Is there a complete gap above band 1 of a hexagonal lattice with plane group p3m1?

An atom in the infinite continuum has H = −∇² + V with

V = 1.5 [sin x − sin y − sin(x − y)] + 0.5 [cos 3x + cos 3y + cos(3x − 3y)].

The coordinates are the phases bᵢ·r of the cell's reciprocal basis, so ∇² = ∂x² + ∂x∂y + ∂y², with energies in units of ħ²b₁²/2m. Reciprocal vectors G = (h, j) have integer entries, and |G|² = h² + hj + j². Bound Δ = min E₂(k) − max E₁(k), over the whole Brillouin zone of the primitive cell.

Bounds are rounded outwards (lower ones down, upper ones up), and squared distances are rounded up. Percentages and bounds on Δ come from the printed numbers, unless marked “before rounding” or “by slope”.

Term by term V ≥ −(1.5×3 + 0.5×3) = −6, and subdividing the cell proves V ≥ v = −3.51.

Symmetry and time reversal leave 1/12 of the zone, a triangle with corners Γ = (0, 0), M = (1/2, 0) and K = (1/3, 1/3), where |k|² ≤ 1/3. Plane waves up to a cutoff give upper bounds. On the rest H(k) ≥ d(G) = (|G| − |k|max)² − 3.51. If every d exceeds −0.5, subtracting Σ V|G⟩⟨G|V/(d + 0.5) over them (Schur) gives a lower matrix, whose levels below −0.5 are lower bounds at every k. Where a coarse search puts the edges, the two matrices give:

G² up to | waves | least d | E₁ at K | E₂ at K
3 | 13 | (√4 − 0.577)² − 3.51 ≈ −1.5 | ≤ −1.84, no lower bound | ≤ −0.17, no lower bound
4 | 19 | (√7 − 0.577)² − 3.51 ≈ 0.8 | [−2.17, −1.96] | [−1.22, −0.48]
13 | 55 | (√16 − 0.577)² − 3.51 ≈ 8.2 | [−2.0044, −1.9967] | [−0.6323, −0.6252]
27 | 97 | (√28 − 0.577)² − 3.51 ≈ 18.7 | [−2.00154, −2.00149] | [−0.63001, −0.62974]

With 97 waves, the symmetry points and corners show that Δ ≤ −0.62 + 2.01 = 1.39:

k | levels for V = 0 | E₁ | E₂
Γ | 0, 1 (×6) | [−2.01, −2.00] | [−0.59, −0.58]
M | 1/4 (×2) | [−2.01, −2.00] | [−0.63, −0.62]
K | 1/3 (×3) | [−2.01, −2.00] | [−0.64, −0.62]

In between, use that H(k) − |k|² is affine in k. Cut the domain into six cells and freeze the lowest state of each centre. Its energy is at least E₁ and convex in k, so the corners prove E₁ ≤ −1.97:

corners | top Ritz value there
Γ, (1/4, 0), (1/6, 1/6) | −1.97, −1.99, −1.98
(1/6, 1/6), (1/3, 1/12), K | −1.98, −1.99, −1.97
(1/4, 0), (1/3, 1/12), (1/6, 1/6) | −1.99, −1.99, −1.99
(1/4, 0), M, (1/3, 1/12) | −1.98, −1.98, −1.99
(1/3, 1/12), (5/12, 1/6), K | −1.98, −1.99, −1.98
(1/3, 1/12), M, (5/12, 1/6) | −1.99, −1.99, −1.99

For E₂, cut the domain afresh, and in each cell add to the lower matrix a large multiple of the projector on the centre's lowest state. That has rank one, so the least eigenvalue μ is still at most E₂. For any point c, μ − |k − c|² is concave in k, so its least value at the corners bounds the whole cell. With rounded entries this gives E₂ ≥ −0.67:

corners | μ there | c | squared distance to c | least difference
Γ, (1/4, 0), (1/6, 1/6) | −0.62, −0.62, −0.63 | (0.09, 0.09) | 0.03, 0.02, 0.02 | −0.65
(1/6, 1/6), (1/3, 1/12), K | −0.63, −0.63, −0.66 | (0.28, 0.28) | 0.04, 0.04, 0.01 | −0.67
(1/4, 0), (1/3, 1/12), (1/6, 1/6) | −0.62, −0.64, −0.62 | (0.33, 0.08) | 0.02, 0.01, 0.03 | −0.65
(1/4, 0), M, (1/3, 1/12) | −0.63, −0.65, −0.63 | (0.42, 0) | 0.03, 0.01, 0.01 | −0.66
(1/3, 1/12), (5/12, 1/6), K | −0.64, −0.64, −0.64 | (0.33, 0.21) | 0.02, 0.01, 0.02 | −0.66
(1/3, 1/12), M, (5/12, 1/6) | −0.64, −0.64, −0.64 | (0.42, 0.08) | 0.01, 0.01, 0.01 | −0.65

Conversely, E₁ ≥ −2.00154 at K and E₂ ≤ −0.62974 there too, so Δ ≤ 1.37180. The slack is the distance to that, as a share of its size. Now bisect the worst cell repeatedly, each half keeping its parent's bound if that is better. Here the corner values and distances aren't rounded. For comparison, the last column uses only that √(E + 3.51) has slope at most 1 in k, with at least as many cells.

cells | max E₁ ≤ | min E₂ ≥ | Δ ≥ | slack | time | Δ ≥, by slope
1 + 1 | −1.88 | −0.78 | 1.10 | 20% | 14 ms | −0.65
6 + 6 | −1.973 | −0.662 | 1.311 | 4.4% | 0.1 s | 0.39
24 + 24 | −1.9954 | −0.6330 | 1.3624 | 0.69% | 0.4 s | 0.89
100 + 100 | −2.0005 | −0.6301 | 1.3704 | 0.10% | 1.8 s | 1.13
400 + 100 | −2.00146 | −0.63006 | 1.37140 | 0.029% | 3.2 s | 1.26

So 1.37140 ≤ Δ ≤ 1.37180, and the gap is complete. Before rounding, the cutoff's uncertainty in the two levels behind the upper bound makes up 81% of this interval. The cells that could still hold the edges are too spread out to locate them.

The same proof at other depths gives:

V scaled by | max E₁ | min E₂ | Δ
0.25 | [−0.11, −0.10] | [0.28, 0.29] | [0.38, 0.40]
0.5 | [−0.69, −0.68] | [0.14, 0.15] | [0.82, 0.84]
0.75 | [−1.33, −1.32] | [−0.17, −0.16] | [1.15, 1.17]
1 | [−2.00154, −2.00146] | [−0.63006, −0.62974] | [1.37140, 1.37180]